Choosing operators to bound an electron attachment energy: 4 electrons in 4 orbitals of Zn(CN)Cl₃²⁻ with its Zn–Cl6 bond stretched to 3.70 Å

Zn(CN)Cl₃²⁻, square planar at the metal, with its Zn–Cl6 bond stretched from 2.25 to 3.70 Å. Bond lengths in Å: Zn–C 1.90. We keep 4 electrons in 4 localized RHF/def2-SVP orbitals, and freeze the other 92. Filled in the mean field: 1 = σ(Zn–C), 2 = p(Cl5). Empty: 3 = p(Zn), 4 = σ*(Zn–C).

Let a_p and b_p remove an up and a down electron from orbital p, and E_pq = a_p†a_q + b_p†b_q. Then H = Σ h_pq E_pq + ½ Σ (pq|rs) (E_pq E_rs − δ_qr E_ps) is defined by these rounded integrals, with h_pq = h_qp and (pq|rs) = (qp|rs) = (rs|pq). Any others are set to zero. That can drop small repulsion integrals, apart from their mean field, which we add to h. With that and the rounding, this H is only a model of the active space. Energies are in millihartree.
h11 = −1349, h22 = −1029, h33 = −348, h44 = −470, h12 = −22, h13 = −64, h14 = 111, h23 = −4, h34 = 44
(11|11) = 612, (11|22) = 198, (11|33) = 273, (11|44) = 455, (22|22) = 519, (22|33) = 219, (22|44) = 220, (33|33) = 314, (33|44) = 272, (44|44) = 385
(13|13) = 14, (14|14) = 94, (23|23) = 5, (24|24) = 5, (34|34) = 29
(11|12) = −4, (11|13) = 27, (11|14) = −127, (11|23) = 7, (11|24) = 11, (11|34) = −26, (22|12) = 2, (22|13) = 18, (22|14) = 8, (22|23) = −10, (22|24) = −19, (22|34) = 47, (33|13) = −14, (33|14) = 13, (33|23) = 2, (33|34) = −16, (44|12) = −2, (44|13) = 16, (44|14) = −68, (44|23) = 4, (44|24) = 6, (44|34) = −11
(12|14) = 3, (12|34) = 3, (13|14) = −16, (13|34) = 14, (14|24) = −4, (14|34) = 8, (23|24) = 4, (23|34) = −2, (24|34) = −2

Let E₁ be the lowest energy of this finite-basis H for 4 electrons with total spin 0 (sector 1), and E₂ that for 5 electrons with total spin 1/2 (sector 2), in the same orbitals. To bound E₂ − E₁ we need both energies from both sides. ⟨H⟩ is linear in the moments γ_pq = ⟨E_pq⟩ and Γ(pq|rs) = ⟨E_pq E_rs⟩ − δ_qr γ_ps, the spin-free one- and two-electron reduced density matrices (RDMs). As H is real, we can take the state to be real, with γ_pq = γ_qp and Γ(pq|rs) = Γ(rs|pq) = Γ(qp|sr). Minimizing ⟨H⟩ over all values of the moments that meet a chosen set of necessary conditions is a semidefinite program, and gives a lower bound (the variational 2-RDM method, or bootstrap).

Our operators are the excitations E_pq, the triplet excitations M_pq = √6 b_p†a_q, the singlet pairs S_pq = b_q a_p + b_p a_q, the triplet pairs T_pq = √6 a_q a_p, the hole pairs S† and T†, and c_p = √2 a_p and c†. The square roots only clear fractions. Averaging a state over all directions of its spin leaves γ and Γ unchanged, so we always do so, for trial states too. Then γ and Γ determine the averages of our operators' products. Normal ordering gives
⟨M_pq†M_rs⟩ = 3δ_pr γ_qs − Γ(qp|rs) − 2Γ(qs|rp)
⟨S_pq†S_rs⟩ = Γ(pr|qs) + Γ(ps|qr)
⟨T_pq†T_rs⟩ = Γ(pr|qs) − Γ(ps|qr)
For holes, add 2δ_pq w_rs + 2δ_rs w_pq − δ_ps w_rq − δ_rq w_ps to each Γ(pq|rs), where w = δ − γ.

The N-representability conditions that we impose are:
- Sum rules, two for the number of electrons and one for the total spin: in sector 1, Σ γ_pp = 4, Σ_r Γ(pq|rr) = 3γ_pq and Σ_r Γ(pr|rq) = 0, and in sector 2, Σ γ_pp = 5, Σ_r Γ(pq|rr) = 4γ_pq and Σ Γ(pq|qp) = −4.
- Box bounds: 0 ≤ γ_pp ≤ 2, 0 ≤ Γ(pp|qq) ≤ 4, and any other γ is within ±1 and Γ within ±2.
- ⟨A†A⟩ ≥ 0 for each single operator A above.
- The square O†O has ⟨O†O⟩ ≥ 0 for every real combination O of the operators in a chosen basis, so that their moment matrix ⟨A†B⟩ is positive semidefinite. It has a block for each type of operator, and the constant 1 counts as type E. Complete blocks give the P (S, T), Q (S†, T†) and G (E, M) conditions.

This H is small enough to diagonalize, so we do that first. To make a trial state for each sector, we take the main kets of its exact lowest state, and optimize and round their amplitudes. Each trial state, which we don't normalize, gives an upper bound. In its kets, pq creates the singlet pair a_p†b_q† + a_q†b_p†, pp creates a_p†b_p†, and a lone p creates a_p†.
ψ₁ = 200|11 22⟩ − 12|22 44⟩ + 3|22 34⟩ − 2|22 33⟩ − |12 44⟩
Its energy is U₁ ≈ −2839.300, and its correlation energy, counted from its first ket, is 6.3. The orbitals hold 1.99, 2.00, 0.00 and 0.01 electrons.

ψ₂ = 1000|11 22 3⟩ − 465|11 22 4⟩ − 53|22 44 3⟩ + 43|22 44 1⟩ − 30|22 33 1⟩ + 10|22 34 1⟩ + 6|11 23 4⟩ + 6|11 33 2⟩ − 6|22 33 4⟩ − 5|11 44 2⟩ + 4|11 33 4⟩ − 4|11 44 3⟩ − 4|12 44 3⟩ + 4|14 22 3⟩
Its energy is U₂ ≈ −2267.778, and its correlation energy, counted from the determinant of its most occupied natural orbitals, is 5.5. The orbitals hold 1.99, 2.00, 0.82 and 0.18 electrons, each rounded separately. We also solve each sector with complete blocks beforehand, and use those bounds and the exact energies to decide when to stop.

Each sector's gap is its U minus its lower bound, a gain is a rise of that bound, and the window on E₂ − E₁ is the sum of the two gaps. We use one basis for both sectors. We start with the operators that come nearest to annihilating ψ₁:
Block E: all but the constant, E11, E22, E31, E32, E41 and E42
Block M: all but M31, M32, M41 and M42
Block S: all but S11, S12 and S22
Block S†: all but S33†, S34† and S44†
Block T: all but T12
Block T†: all but T34†
Block c: c3, c4
Block c†: c1†, c2†
The bounds are then −3167 and −2596.

At each step we look for single operators or groups of up to three that would rule out either sector's minimizer, and shortlist them by cheap estimates that use the trial states. We try each candidate by solving both sectors again, and keep the one that narrows the window most per operator. Those that we show or work through are picked afterwards: the winner, the best for each sector alone, and a sample that favours the better ones. We give each with the lowest eigenvalue that its block would have at each sector's minimizer. It can gain only where that is negative. Choices are made before rounding, and ties or very near ties are broken arbitrarily. Gains, losses and computed bounds follow from the rounded gaps, so a very small gain or loss shows as zero. Moments, matrix entries, weights and other diagnostics are each rounded from unrounded values, so they can disagree in the last digits, or show as zero when small. Numbers are computed in floating point unless they are called proved. Proved bounds are rounded outwards, and their differences come from the printed numbers. By the minimizer we mean the optimal moments, taken near their analytic centre if they aren't unique.

The dual solution is a certificate: it writes ⟨H⟩ as the bound plus nonnegative terms, such as weighted squares. A term's slack is its value in ψ, so the slacks add up to the gap and show where the bound, or ψ, falls short. In a tight certificate, an operator's square can therefore have a large weight only if the operator nearly annihilates ψ. A certificate's split into squares isn't unique, so squares that we quote in different places can come from different splits.

Step 1. The gaps are 328 and 328. We try 18 candidates, and show 6.
Sector 2. Slack in each block or other part of the certificate, leaving out any that rounds to zero: box bounds 324, E 1, M 2, S 1.
Sector 2. The off-diagonal moments that lower the minimizer's energy most, relative to ψ₂, are Γ(14|14) = −2 (−0.09 in ψ₂; coefficient 94 in ⟨H⟩, counting every term with this moment), Γ(13|14) = 2 (−0.02 in ψ₂; coefficient −32 in ⟨H⟩), Γ(13|13) = −2 (0.00 in ψ₂; coefficient 14 in ⟨H⟩) and Γ(23|24) = −2 (0.00 in ψ₂; coefficient 8 in ⟨H⟩).
The minimizer in sector 2 has Γ(14|24) = 2 (0.01 in ψ₂; coefficient −8 in ⟨H⟩) and Γ(24|24) = −2 (−0.01 in ψ₂; coefficient 5 in ⟨H⟩). For A = S44†, B = S12† and C = S22†,
⟨A†A⟩ = 4 − 4γ44 + 2Γ(44|44) = 3.25
⟨A†B⟩ = 2Γ(14|24) = 4, ⟨B†B⟩ = 2 − γ11 − γ22 + Γ(11|22) + Γ(12|21) = 0.00
⟨A†C⟩ = 2Γ(24|24) = −4, ⟨B†C⟩ = −2γ12 + 2Γ(12|22) = 0.00, ⟨C†C⟩ = 4 − 4γ22 + 2Γ(22|22) = 0
So O = A − 0.9B + 0.9C has ⟨O†O⟩ = −11, against 3.2 in ψ₂.
add | eigenvalue in sector 1 | in sector 2 | gain in sector 1 | in sector 2
E31, E41, E42 | −4.1 | −4.3 | 312 | 311
E42 | −2.6 | −2.7 | 42 | 41
M31 | −6.9 | −6.9 | 93 | 91
M41 | −8.2 | −8.0 | 263 | 260
S11 | −5.5 | −5.2 | 275 | 266
S44† | −5.2 | −5.5 | 208 | 207
We keep S11, which takes a singlet pair from σ(Zn–C). To see why S44 and S11 go together, note that S44|22 44⟩ = S11|11 22⟩. These kets have amplitudes −12 and 200 in ψ₁, so they cancel in S44 + 0.06 S11. Its square averages to 0.00020 in ψ₁, against 0.015 for S44 alone. The new certificate in sector 1 has S11 in the square of S44 − 0.34 S34 + 0.15 S33 + 0.08 S11 + …, with weight 296, and its cross terms with S11 supply all of the coefficient 94 of Γ(14|14) in ⟨H⟩.

Step 2. The gaps are 53.2 and 61.5. We try 15 candidates, and show 7.
Sector 1. Slack by part: box bounds 52, S† 1.
Sector 2. Slack by part: box bounds 52, E 1, M 1, S 7, S† 1.
Sector 2. Off the diagonal, the energy is lowered most by Γ(23|24) = −2 (0.00 in ψ₂; coefficient 8 in ⟨H⟩), Γ(14|24) = 2 (0.01 in ψ₂; coefficient −8 in ⟨H⟩) and Γ(14|14) = −0.23 (−0.09 in ψ₂; coefficient 94 in ⟨H⟩).
The minimizer in sector 2 has γ44 = 0.214 (0.185 in ψ₂). For A = T14†, B = T13† and C = T34†,
⟨A†A⟩ = 6 − 3γ11 − 3γ44 + Γ(11|44) − Γ(14|41) = 0.0083
⟨A†B⟩ = −3γ34 + Γ(11|34) − Γ(13|41) = 0.0167, ⟨B†B⟩ = 6 − 3γ11 − 3γ33 + Γ(11|33) − Γ(13|31) = 0.036
⟨A†C⟩ = −3γ13 + Γ(13|44) − Γ(14|43) = −0.113, ⟨B†C⟩ = 3γ14 + Γ(13|34) − Γ(14|33) = −0.02, ⟨C†C⟩ = 6 − 3γ33 − 3γ44 + Γ(33|44) − Γ(34|43) = 2.95
So O = A − 0.4B + 0.04C has ⟨O†O⟩ = −0.0030, against 0.0011 in ψ₂.
add | eigenvalue 1 | eigenvalue 2 | gain 1 | gain 2
E22 | −0.000002 | −0.00080 | 0.0 | 0.0
E32 | −2.0 | −2.3 | 25.2 | 25.7
M32 | −6.0 | −6.9 | 25.2 | 25.5
M42 | −7.8 | −8.0 | 41.0 | 40.9
S22 | −5.2 | −5.2 | 35.9 | 35.4
S44† | −4.0 | −4.3 | 26.6 | 32.0
T34† | −0.000003 | −0.0053 | 0.0 | 0.2
We keep M42, which moves an electron from p(Cl5) to σ*(Zn–C) and flips its spin. The new certificate in sector 1 has M42 in the square of M14 − M23 + 0.91 M21 + 0.08 M42 + …, with weight 17, and its cross terms with M42 supply all of the coefficient 8 of Γ(23|24) in ⟨H⟩.

Step 3. The gaps are 12.24 and 20.59. We try 17 candidates, and show 7.
Sector 2. Slack by part: box bounds 10.0, E 0.5, M 1.6, S 7.5, S† 0.9, T† 0.1.
The minimizer in sector 2 has Γ(23|23) = −2 (0.00 in ψ₂; coefficient 5 in ⟨H⟩). For A = S22† and B = S33†,
⟨A†A⟩ = 4 − 4γ22 + 2Γ(22|22) = 0
⟨A†B⟩ = 2Γ(23|23) = −4, ⟨B†B⟩ = 4 − 4γ33 + 2Γ(33|33) = 0.80
So O = A + 0.9B has ⟨O†O⟩ = −6.6, against 0.57 in ψ₂.
add | eigenvalue 1 | eigenvalue 2 | gain 1 | gain 2
E32 | −1.2 | −1.5 | 9.83 | 9.77
E42 | −0.00068 | −0.0032 | 0.00 | 0.10
M31 | −0.0033 | −0.036 | 0.07 | 0.33
S22 | −2.5 | −2.5 | 10.18 | 9.84
S33† | −2.5 | −3.6 | 9.88 | 10.56
S34† | −0.00047 | −0.028 | 0.01 | 1.18
T12 | −0.000060 | 0.0041 | 0.00 | 0.00
We keep S33†, which puts a singlet pair into p(Zn). Note that S14†|22 33 1⟩ = −0.5 S33†|11 22 4⟩. These kets have amplitudes −30 and −465 in ψ₂, so they cancel in S14† + 0.032 S33†. Its square averages to 0.000066 in ψ₂, against 0.00077 for S14† alone. The new certificate in sector 2 has S33† in the square of S14† − 0.44 S23† − 0.33 S13† + 0.25 S22† + 0.07 S33† + …, with weight 73, and its cross terms with S33† supply all of the coefficient 5 of Γ(23|23) in ⟨H⟩.

Step 4. The gaps are 2.361 and 10.03. We try 22 candidates, and show 8.
The minimizer in sector 2 has Γ(14|14) = −0.23 (−0.09 in ψ₂; coefficient 94 in ⟨H⟩), Γ(11|11) = 1.963 (1.991 in ψ₂), γ11 = 1.981, γ44 = 0.22 and Γ(44|44) = 0.03. For O = S11† + 0.1 S44†,
⟨O†O⟩ = [4 − 4γ11 + 2Γ(11|11)] + 0.01[4 − 4γ44 + 2Γ(44|44)] + 0.4Γ(14|14) = 0.002 + 0.032 − 0.092 = −0.058, against 0.0074 in ψ₂.
add | eigenvalue 1 | eigenvalue 2 | gain 1 | gain 2
E22 | 0 | −0.000017 | 0.000 | 0.00
E32 | −0.0055 | −0.00036 | 0.062 | 0.00
E41 | −0.0091 | −0.038 | 1.203 | 4.14
M32 | −0.018 | −0.015 | 0.078 | 0.03
M41 | −0.052 | −0.14 | 1.706 | 5.64
S12 | −0.044 | −0.051 | 0.704 | 0.76
S34†, S44† | −0.043 | −0.30 | 2.204 | 9.43
S44† | −0.041 | −0.10 | 1.678 | 6.75
We keep S44†, which puts a singlet pair into σ*(Zn–C). Note that S11†|22 44 3⟩ = S44†|11 22 3⟩. These kets have amplitudes −53 and 1000 in ψ₂, so they cancel in S11† + 0.053 S44†. Its square averages to 0.00013 in ψ₂, against 0.0093 for S11† alone. The new certificate in sector 2 has S44† in the square of S11† − 0.66 S14† + 0.37 S13† + 0.08 S44† + …, with weight 163, and its cross terms with S44† supply 54 of the coefficient 94 of Γ(14|14) in ⟨H⟩.

Step 5. The gaps are 0.683 and 3.28. We try 19 candidates, and show 5.
Sector 2. Off the diagonal, the energy is lowered most by Γ(13|14) = 0.08 (−0.02 in ψ₂; coefficient −32 in ⟨H⟩), Γ(14|14) = −0.112 (−0.087 in ψ₂; coefficient 94 in ⟨H⟩), γ13 = 0.043 (0.028 in ψ₂; coefficient −128 in ⟨H⟩) and γ14 = 0.009 (0.015 in ψ₂; coefficient 222 in ⟨H⟩).
The minimizer in sector 2 has Γ(13|14) = 0.08 (−0.02 in ψ₂; coefficient −32 in ⟨H⟩). For A = S11†, B = S34†, C = S33† and D = S44†,
⟨A†A⟩ = 4 − 4γ11 + 2Γ(11|11) = 0.02
⟨A†B⟩ = 2Γ(13|14) = 0.16, ⟨B†B⟩ = 2 − γ33 − γ44 + Γ(33|44) + Γ(34|43) = 1.00
⟨A†C⟩ = 2Γ(13|13) = −0.01, ⟨B†C⟩ = −2γ34 + 2Γ(33|34) = 0.76, ⟨C†C⟩ = 4 − 4γ33 + 2Γ(33|33) = 0.71
⟨A†D⟩ = 2Γ(14|14) = −0.22, ⟨B†D⟩ = −2γ34 + 2Γ(34|44) = 0.76, ⟨C†D⟩ = 2Γ(34|34) = 0.00, ⟨D†D⟩ = 4 − 4γ44 + 2Γ(44|44) = 3.26
So O = A − 0.7B + 0.6C + 0.2D has ⟨O†O⟩ = −0.28, against 0.017 in ψ₂.
add | eigenvalue 1 | eigenvalue 2 | gain 1 | gain 2
E31, E41 | −0.00079 | −0.013 | 0.108 | 1.44
E41, E42 | −0.00066 | −0.0052 | 0.080 | 0.21
M32 | −0.0010 | −0.0017 | 0.049 | 0.06
S34† | −0.0037 | −0.16 | 0.526 | 2.68
T12 | −0.000015 | 0.0065 | 0.001 | 0.00
We keep S34†, which puts a singlet pair into p(Zn) and σ*(Zn–C).

Step 6. The gaps are 0.157 and 0.599. We try 17 candidates, and show 6.
The minimizer in sector 2 has Γ(11|13) = 0.043 (0.030 in ψ₂; coefficient 54 in ⟨H⟩). For A = M11, B = M13 and C = M31,
⟨A†A⟩ = 3γ11 − 3Γ(11|11) = 0.0046
⟨A†B⟩ = 3γ13 − 3Γ(11|13) = −0.0053, ⟨B†B⟩ = 3γ33 − 2Γ(11|33) − Γ(13|31) = 0.012
⟨A†C⟩ = −3Γ(11|13) = −0.128, ⟨B†C⟩ = −3Γ(13|13) = −0.03, ⟨C†C⟩ = 3γ11 − 2Γ(11|33) − Γ(13|31) = 3.52
So O = A + 0.4B + 0.04C has ⟨O†O⟩ = −0.0033, against 0.0024 in ψ₂.
add | eigenvalue 1 | eigenvalue 2 | gain 1 | gain 2
E11 | −0.000003 | −0.000001 | 0.000 | 0.000
E22 | −0.000003 | −0.000003 | 0.000 | 0.000
M31 | −0.00020 | −0.0044 | 0.003 | 0.377
M31, M32 | −0.00032 | −0.0045 | 0.005 | 0.381
M32 | −0.000078 | −0.00018 | 0.001 | 0.012
M41 | −0.0025 | −0.0041 | 0.022 | 0.449
We keep M41, which moves an electron from σ(Zn–C) to σ*(Zn–C) and flips its spin. Note that M14|22 44 3⟩ = −M41|11 22 3⟩. These kets have amplitudes −53 and 1000 in ψ₂, so they cancel in M14 − 0.053 M41. Its square averages to 0.0064 in ψ₂, against 0.019 for M14 alone. The new certificate in sector 2 has M41 in the square of M14 − 0.4 M11 − 0.07 M24 − 0.05 M41 + …, with weight 170, and its cross terms with M41 supply 55 of the coefficient 94 of Γ(14|14) in ⟨H⟩.

With 6 operators added, the gaps are 0.135 and 0.150. We stop here, because little is left to gain in this way. Complete blocks would leave 0.110 and 0.015. This is what each of the earlier choices is now worth:
operators | loss in sector 1 if removed | in sector 2
S11 | 0.057 | 0.081
M42 | 0.013 | 0.050
S33† | 10.12 | 10.68
S44† | 0.418 | 2.131
S34† | 0.428 | 1.772

The sum-of-squares certificate for the conditions that we chose, rounded to rational numbers and verified in exact arithmetic, proves E₁ ≥ −2839.435. These are some of its main squares:
weight | operator | slack
334 | S11† − 0.07 S14† + 0.06 S44† − 0.04 S12† + … | 0.003
130 | S14 − 0.26 S44 − 0.24 S23 − 0.14 S24 + … | 0.016
28 | S13 − 0.68 S44 − 0.44 S33 − 0.29 S34 + … | 0.003
26 | M13 + 0.78 M14 − 0.7 M24 − 0.45 M43 + … | 0.003
Note that S11†|22 44⟩ = S44†|11 22⟩. These kets have amplitudes −12 and 200 in ψ₁, so they cancel in S11† + 0.06 S44†. Its square averages to 0.0022 in ψ₁, against 0.017 for S11† alone.

The sum-of-squares certificate for the conditions that we chose, rounded to rational numbers and verified in exact arithmetic, proves E₂ ≥ −2267.929. These are some of its main squares:
weight | operator | slack
170 | M14 − 0.4 M11 − 0.07 M24 + 0.06 M34 + … | 0.047
46 | S44 − 0.58 S14 + 0.48 S34 − 0.18 S13 + … | 0.016
41 | M44 + 0.46 M43 + 0.38 M11 + 0.21 M13 + … | 0.022
33 | S34 + 0.81 S14 + 0.4 S13 − 0.06 S24 + … | 0.013
Since M14 puts an electron into the nearly full σ(Zn–C), it nearly annihilates ψ₂, and its square averages to only 0.019 there.

With the trial states, we have proved −2839.435 ≤ E₁ ≤ −2839.300 and −2267.929 ≤ E₂ ≤ −2267.778, and so 571.371 ≤ E₂ − E₁ ≤ 571.657. In particular, sector 1 is the lower. This holds for this rounded H, and is not a bound for the real molecule. Our earlier diagonalization gave E₂ − E₁ ≈ 571.619.